Gap of a valence-bond solid of spins 2 and 1

An infinite chain repeats the sites A, B, C, of spins 2, 1, 2. H = Σhᵢ has P(3) on AB, P(3) on BC and P(2) + 2P(3) + P(4) on CA, where P(J) projects two neighbours on total spin J. Bound the bulk gap Δ.

All bounds are rounded outwards (lower ones down, upper ones up). The percentage width comes from the printed bounds, as does the percentage after “at least”, which is rounded down.

The ground state Ω has n = 1, 1, 3 spin-½ singlets on AB, BC, CA, which caps J at 2, 2, 1, and is unique by the AKLT argument. With x = Sᵢ·Sᵢ₊₁:
AB, BC: J = 1, 2, 3 has x = −3, −1, 2, so h = (x + 3)(x + 1)/15
CA: J = 0, 1, 2, 3, 4 has x = −6, −5, −3, 0, 4, so h = (x + 6)(x + 5)(x² − 9x + 24)/360

Upper bounds. The single mode ΣuᵢSᵢᶻΩ is orthogonal to Ω. Sᵢᶻ raises a bond's total spin J by at most 1, so the bond costs K|uᵢ − uᵢ₊₁|², with K the product of the top J's probability, the mean squared matrix element and the first penalty. Correlations are ⟨SᵢᶻSⱼᶻ⟩ = (Sᵢ+1)(Sⱼ+1)/3 times −n/(n+2) for each bond between.
bond | J: probability | squared element | K | −n/(n+2)
AB | 1: 1/2, 2: 1/2 | 2 → 3: 14/45 | 7/45 | −1/3
BC | 1: 1/2, 2: 1/2 | 2 → 3: 14/45 | 7/45 | −1/3
CA | 0: 2/5, 1: 3/5 | 1 → 2: 7/6 | 7/10 | −3/5
For uᵢ = (−1)ⁱ a cell has energy 182/45 and squared norm 104/7, so Δ ≤ 49/180. Multiplying uᵢ by 1, 3, 1 on A, B, C changes these to 70/9 and 216/7, so Δ ≤ 245/972. Optimizing a plane wave that alters Ω's matrix-product tensors on 1, 2, 3, 4 sites (12, 42, 210, 678 parameters, 2 s) gives Δ ≤ 0.252, 0.2256, 0.2245, 0.22427 at a phase per cell of π. On 3 sites, waves with Sᶻ = 0, 1, 2 give 0.2245, 0.2245, 0.554.

On three sites the penalized spins of the two bonds overlap by 6j symbols. The lowest sectors of h₁ + h₂ with several states in which both bonds can be penalized:
sites | total spin | bond spins | overlaps | least nonzero level
ABC | 1 | 3 × 3 | [[1/15]] | 14/15
ABC | 2 | 3 × 3 | [[1/5]] | 4/5
ABC | 3 | 3 × 3 | [[2/5]] | 3/5
ABC | 4 | 3 × 3 | [[2/3]] | 1/3
BCA | 1 | 3 × 2 | [[1/√15]] | 15E² − 30E + 14 = 0, E = (15 − √15)/15
BCA | 2 | 3 × 2,3 | [[√10/5,1/5]] | 25E³ − 100E² + 113E − 28 = 0, E = 0.3429
BCA | 3 | 3 × 2,3,4 | [[2√210/35,√30/10,1/√70]] | 1
BCA | 4 | 3 × 3,4 | [[√30/6,√6/6]] | 6E² − 24E + 19 = 0, E = (12 − √30)/6
CAB has the same least levels as BCA.
Over all sectors, listed or not, the nonzero levels are at least 1/3 on ABC; 0.3429 on BCA and CAB. As H² ≥ Σ(hᵢ + hᵢ₊₁)² − Σhᵢ², and h² is at most its largest weight times h, H² ≥ γH holds with γ, set by CA, equal to 0.3429 + 0.3429 − 2, which is not positive.

Lower bounds. Let εₘ be the least nonzero level of m consecutive terms with open ends. Terms more than 1 apart commute, so their products are ≥ 0, and ‖h‖ ≤ 2. Squaring the block and adding its translates, as Knabe did, then gives Δ ≥ (mεₘ − 2)/(m − 1), which no length below makes positive. Gosset and Mozgunov's weights j(m + 1 − j) on the terms give (28/27)(ε₆ − 3/14) at m = 6. More flexibly, a semidefinite program makes Σᵢⱼhᵢhⱼ/(m − |i − j|) − γΣhᵢ/m + Y⊗1 − 1⊗Y ≥ 0 on the block, where Y acts on the excited states of m − 1 terms, within each total spin. Over all translates Y cancels and only distant products are missing, so H² ≥ γH and Δ ≥ γ.
m | largest matrix | εₘ ≥ | its total spin and sites | Gosset–Mozgunov | unknowns in Y | γ | seconds
2 | 3 | 1/3 | 4, ABC | none | 5 | fails (≈ −0.33) | 0.4
3 | 12 | 0.2871 | 2, BCAB | none | 51 | 0.144 | 0.2
4 | 48 | 0.2698 | 3, ABCAB | none | 651 | 0.2198 | 0.7
5 | 135 | 0.2658 | 2, BCABCA | none | 8510 | 0.22327 | 100
6 | 564 | 0.2486 | 2, BCABCAB | 0.0355 | – | not run | 2

What mattered at m = 4. Each version of that inequality is limited by a worst block state (uncertified), whose products at distance 0, 1, … add up to about the best γ, in units of its energy. With Y = 0 it has 16, 34, 34, 16% of its energy on successive terms (averaged over degenerate states), whereas Y forces equal shares, on average over where the block starts.
version | % of its energy in the leading parts of h | products by distance | γ
Y = 0 | CA(2): 37, AB(3): 31, BC(3): 31, CA(3): 1 | 1.0095, −1.0458, 0.1039, 0.0007 | 0.0683
no products beyond distance 1 | AB(3): 34, BC(3): 34, CA(2): 31, CA(3): 1, the rest: <1 | 1.011, −1.013 | none
full | CA(2): 37, AB(3): 31, BC(3): 31, CA(3): 1 | 1.007, −0.889, 0.099, 0.002 | 0.2198

So 0.22327 ≤ Δ ≤ 0.22427, a width of 0.45% of the upper bound. The bound from the best explicit u above is too high by at least 12%.